14 spin-polarized electrons on Haldane's sphere at 2l = 20 with Coulomb repulsion

N = 14 spin-polarized electrons share the 21 orbitals of one Landau level on a sphere, a finite shell with l = 10. That is one flux quantum below the value 2l = (3/2) N of the conjugate Laughlin ν = 2/3 state. With n_m the number of pairs of angular momentum 2l − m (m odd), and Haldane's pseudopotentials V_m as coefficients,
H = 0.4694 n₁ + 0.3009 n₃ + 0.2434 n₅ + 0.2132 n₇ + 0.1945 n₉ + 0.1821 n₁₁ + 0.1737 n₁₃ + 0.1679 n₁₅ + 0.1643 n₁₇ + 0.1623 n₁₉.
These are the rounded values for 1/r (in units of e²/εℓ) in the n = 0 Landau level, with r the chord in magnetic lengths ℓ and radius √10. There is no neutralizing background. Bound the ground-state energy E.

Bounds are rounded outwards (lower ones down, upper ones up), and the certificate's constant down. Gaps come from the printed numbers, and the shares of the excess are rounded to sum to 100%.

The 10 numbers n_m ≥ 0 sum to 91. Spread evenly over the pair states they give 24.337, the mean energy of all 116,280 states. The occupations 011111110000011111110 of the L_z orbitals give E ≤ 23.786. An unrestricted determinant (0.1 s) gives E ≤ 23.673. The best vector in 3,370 occupation states (0.4 s) gives E ≤ 23.533. Gaps to the best upper bound are given as shares of the 0.804 gained below that mean.

Minimizing ⟨H⟩ over mean n_m, under conditions that every state obeys, bounds E from below. The rank-k density multipole has the square G_k = 14 + 2 Σ R_k(m) n_m ≥ 0, where the 6j symbol in R_k(m) = 21(−1)^m{10 10 20−m; 10 10 k} makes it a polynomial in x = (20 − m)(21 − m)/220 − 1: R₁ = x, R₂ = (660 x² + 3 x − 220)/437. The seven holes form h_m = n_m − (1/3) w_m ≥ 0 pairs in a channel of w_m states, so n₁ ≥ 13, n₃ ≥ 35/3, n₅ ≥ 31/3 and so on.
With G₁ alone, the minimum 20.399 has n₅ = 959/29 and n₇ ≈ 57.93, where R₁ ≈ 0.091, −0.173 and G₁ = 0. Dually, with rounded multipliers, every V_m ≥ 0.2329 + 0.1146 R₁, and Σ R_k n_m ≥ −7, so E ≥ 91·0.2329 − 7·0.1146 ≥ 20.391.
With G₁ and G₂ alone, the minimum 21.953 has n₃ ≈ 27.10, n₅ ≈ 42.27 and n₁₉ ≈ 21.63, where R₂ ≈ −0.270, −0.490, 0.973 and G₁ = G₂ = 0. Dually, again with rounded multipliers, every V_m ≥ 0.2571 + 0.1506 R₁ + 0.0559 R₂, so E ≥ 91·0.2571 − 7·0.2065 ≥ 21.950.
With G₁, …, G₃ alone, the minimum 22.778 has n₁ ≈ 3.48, n₃ ≈ 44.55, n₁₁ ≈ 32.90 and n₁₃ ≈ 10.06, where R₃ ≈ −0.113, −0.449, 0.379, 0.092 and G₁ = G₂ = G₃ = 0.
With G₁, …, G₄ alone, the minimum 23.114 has n₁ ≈ 7.64, n₃ ≈ 34.77, n₉ ≈ 30.67, n₁₁ ≈ 9.68 and n₁₉ ≈ 8.24, where R₄ ≈ −0.383, −0.134, −0.098, −0.402, 0.909 and G₁ = G₂ = G₃ = G₄ = 0.
Each row gives the bound, and the multipole that its minimum violates most, both from unrounded n_m.
conditions | E ≥ | gap | worst multipole | time
G_k, k ≤ 1 | 20.399 | 390% | G₂ = −72 | <1 ms
G_k, k ≤ 2 | 21.953 | 197% | G₃ = −64 | <1 ms
G_k, k ≤ 3 | 22.778 | 94% | G₄ = −35 | <1 ms
G_k, k ≤ 4 | 23.114 | 52% | G₁₁ = −18 | 1 ms
G_k, k ≤ 5 | 23.131 | 50% | G₈ = −29 | <1 ms
G_k, k ≤ 6 | 23.131 | 50% | G₈ = −29 | <1 ms
G_k, k ≤ 8 | 23.136 | 49% | G₉ = −18 | 2 ms
G_k, k ≤ 10 | 23.174 | 45% | G₁₁ = −9.9 | 2 ms
G_k, k ≤ 12 | 23.232 | 37% | all ≥ 0 | 2 ms
all G_k, holes | 23.453 | 10% | all ≥ 0 | 6 ms
Onsager's choice, subtracting the potential's own multipole expansion, gives 21.942 (gap 198%).

A rounded certificate for the full linear program subtracts
0.07662 G₁ + 0.03194 G₂ + 0.00708 G₃ + 0.00163 G₁₂ + 0.00228 G₁₃ + 0.07515 h₁ + 0.00086 h₉ + 0.0012 h₁₁ + 0.00019 h₁₇
from H, leaving the constant −0.68212 and pair energies ≥ 0.26522. So E ≥ 91·0.26522 − 0.68212 ≥ 23.452. The best trial state's excess of 0.081 over that sits, by unrounded values, in G₂ (50%), G₃ (21%), G₁₃ (11%), G₁₂ (7%) and h₁ (4%), with the other 7% in smaller terms. The unrounded certificate, which isn't printed, proves the stronger 23.453.

For cubic O, O†O + OO† has no three-body part, so it constrains the n_m too. Its positivity for O = a†a†a† (T1: 25 blocks up to 4×4, 30 ms) leaves the bound as it is. Adding O = a†a†a (T2: 29 blocks up to 10×10, 70 ms) gives 23.496 (gap 4.6%). In all, 23.496 ≤ E ≤ 23.533, with the lower bound from the run with T2, whose own certificate isn't printed.

The mean n_m at each optimum, and the structure factor from all the unrounded n_m (uncertified):
m | x | spread evenly | linear program | + T1, T2 | best trial
1 | 0.73 | 16.90 | 13.00 | 13.00 | 13.04
3 | 0.39 | 15.17 | 13.65 | 16.06 | 16.95
5 | 0.09 | 13.43 | 22.01 | 16.35 | 15.14
7 | −0.17 | 11.70 | 10.04 | 12.22 | 11.83
9 | −0.40 | 9.97 | 7.67 | 9.39 | 9.60
11 | −0.59 | 8.23 | 6.33 | 7.66 | 8.00
13 | −0.75 | 6.50 | 8.03 | 6.31 | 6.59
15 | −0.86 | 4.77 | 6.31 | 5.02 | 5.08
17 | −0.95 | 3.03 | 2.33 | 3.45 | 3.33
19 | −0.99 | 1.30 | 1.62 | 1.54 | 1.44
G_k/14 for k = 1, …, 12, linear program: 0, 0, 0, 0.99, 1.09, 0.005, 0.20, 0.66, 0.71, 0.79, 0.09, 0.
+ T1, T2: 0.00, 0.03, 0.16, 0.82, 0.68, 0.50, 0.46, 0.48, 0.46, 0.37, 0.29, 0.23.
Best trial: 0.001, 0.09, 0.17, 0.67, 0.72, 0.59, 0.50, 0.43, 0.38, 0.32, 0.27, 0.25.

Adding ⟨H⟩ ≤ 23.533 and extremizing each quantity proves that every ground state has 13.00 ≤ ⟨n₁⟩ ≤ 13.43, 14.83 ≤ ⟨n₃⟩ ≤ 18.12, 3.47 ≤ ⟨G₅⟩ ≤ 16.20 and G₁ ≤ 0.494. As L(L + 1) = 110 G₁, its angular momentum is L ≤ 6, out of a possible 49.